Bounds on the addition energy of a square pyramid in the extended Hubbard model

The five sites have one orbital each, and the eight bonds are 1–2–3–4–5, 1–4, 1–5, 2–5 and 3–5. The Hamiltonian is H = −t Σ hᵢⱼ + U Σ nᵢ↑nᵢ↓ + V Σ (nᵢ − 1)(nⱼ − 1), where hᵢⱼ = Σσ (c†ᵢσ cⱼσ + h.c.) hops along a bond. Here t = 1, U = 6 and V = 2 on the bonds, so energies are in units of t.

E(N) is the lowest energy of this finite lattice model with N electrons and any spin. We bound Δ = E(5) + E(3) − 2E(4).

Bounds are rounded outwards (lower ones down, upper ones up, after a tiny safety margin that can shift even round values). Differences and percentages come from the printed numbers.

The one-electron levels are −3.236, 0 (twice), 1.236 and 2, so four free electrons leave an open shell, with two in the two orbitals at 0. The interaction alone is least for occupations such as 10101, 11110 and 11111, with 3, 4 and 5 electrons.

energy | N = 3 | N = 4 | N = 5 | second difference
free electrons | −6.472 | −6.472 | −6.472 | 0.000
least interaction energy | 0 | 0 | 0 | 0
best determinant found (upper bounds) | −3.738 | −4.380 | −2.498 | 2.524
numerical eigenvector (upper bounds) | −4.100 | −4.833 | −2.814 | 2.752

The numerical eigenvectors have spins 1/2, 0 and 1/2. To prove Δ > 0, lower bounds on E(3) and E(5) must add up to more than 2×(−4.833) = −9.666. For each N we minimize ⟨H⟩ over moments for which ⟨A†B⟩ is a positive semidefinite matrix and ⟨A†(Σnᵢ − N)⟩ = 0, averaging over the eight permutations of the sites that preserve H, and verify the dual solution in interval arithmetic. For N = 3 and 5 every multiplet has a member with total Sᶻ = ½, so that is fixed too. Operators that lead to an impossible sector are set to annihilate the state. Rung 0 draws A and B from 1, cᵢσ, nᵢ, nᵢ↑nᵢ↓, cᵢ↑cᵢ↓ and the spins Sᵢ, and each later rung adds a family, all together with adjoints, spin-rotated images and i ↔ j.

rung | added | most moments | seconds | E(3) ≥ | E(4) ≥ | E(5) ≥ | Δ ≥ | Δ ≤
0 | – | 39 | 0.2 | −6.124 | −7.124 | −6.001 | −2.459 | 7.334
1 | nᵢ↓cᵢ↑ on the 5 sites | 53 | 0.2 | −5.383 | −6.471 | −4.542 | −0.259 | 6.028
2 | c†c and cc on all 10 pairs (the D, Q and G conditions) | 120 | 0.4 | −4.157 | −5.040 | −3.120 | 2.389 | 3.166
3 | Sᶻᵢcⱼ↑ + S⁻ᵢcⱼ↓ on the 8 bonds | 161 | 0.5 | −4.157 | −4.956 | −3.055 | 2.454 | 2.998
4 | nᵢcⱼ↑ on the 8 bonds | 223 | 1.1 | −4.137 | −4.873 | −3.009 | 2.520 | 2.832
5 | c†ⱼ↓cᵢ↑cᵢ↓ on the 8 bonds | 296 | 1.2 | −4.126 | −4.864 | −2.986 | 2.554 | 2.814
6 | Sᶻᵢcₖ↑ + S⁻ᵢcₖ↓ on the 2 pairs i, k two bonds apart | 312 | 1.6 | −4.122 | −4.855 | −2.951 | 2.593 | 2.796
7 | the spin-½ parts of c†cc, one factor per site, on the 10 connected triples | 408 | 8.8 | −4.101 | −4.834 | −2.816 | 2.749 | 2.754

Rung 2 is the first to prove Δ > 0. By the last, four electrons are favoured over both 3 and 5 for every chemical potential between −4.833 + 4.101 = −0.732 and −2.816 + 4.833 = 2.017. Rung 5 shows that the determinants' 2.524 is too low. The last brackets on the three energies are 0.001, 0.001 and 0.002 wide, which makes that on Δ 0.005 wide, or 0.18% of the trial states' |Δ|.

Rung 7 gives these bounds when it is told less about the sector.

rung 7 with | E(3) ≥ | E(4) ≥ | E(5) ≥ | Δ ≥ | Δ ≤
no condition on Sᶻ | −4.102 | −4.834 | −2.860 | 2.704 | 2.754
only ⟨Σnᵢ⟩ = N | −4.103 | −4.834 | −2.862 | 2.701 | 2.754

These are some of the last rung's uncertified moments, with the symmetry-averaged trial states' in brackets.

moment | N = 3 | N = 4 | N = 5
⟨n₁⟩ | 0.578 (0.578) | 0.854 (0.854) | 0.976 (0.975)
⟨n₅⟩ | 0.687 (0.687) | 0.582 (0.582) | 1.094 (1.101)
Σ⟨nᵢ↑nᵢ↓⟩ | 0.188 (0.188) | 0.232 (0.232) | 0.374 (0.370)

Around other electron numbers, rung 7 gives:

N | E(N) ≥ | E(N) ≤ | Δ ≥ | trial Δ | Δ ≤
2 | −1.432 | −1.431 | – | – | –
3 | −4.101 | −4.100 | 1.934 | 1.936 | 1.938
4 | −4.834 | −4.833 | 2.749 | 2.752 | 2.754
5 | −2.816 | −2.814 | 2.605 | 2.607 | 2.611
6 | 1.811 | 1.812 | 2.349 | 2.352 | 2.354
7 | 8.789 | 8.790 | 3.319 | 3.321 | 3.323
8 | 19.088 | 19.089 | – | – | –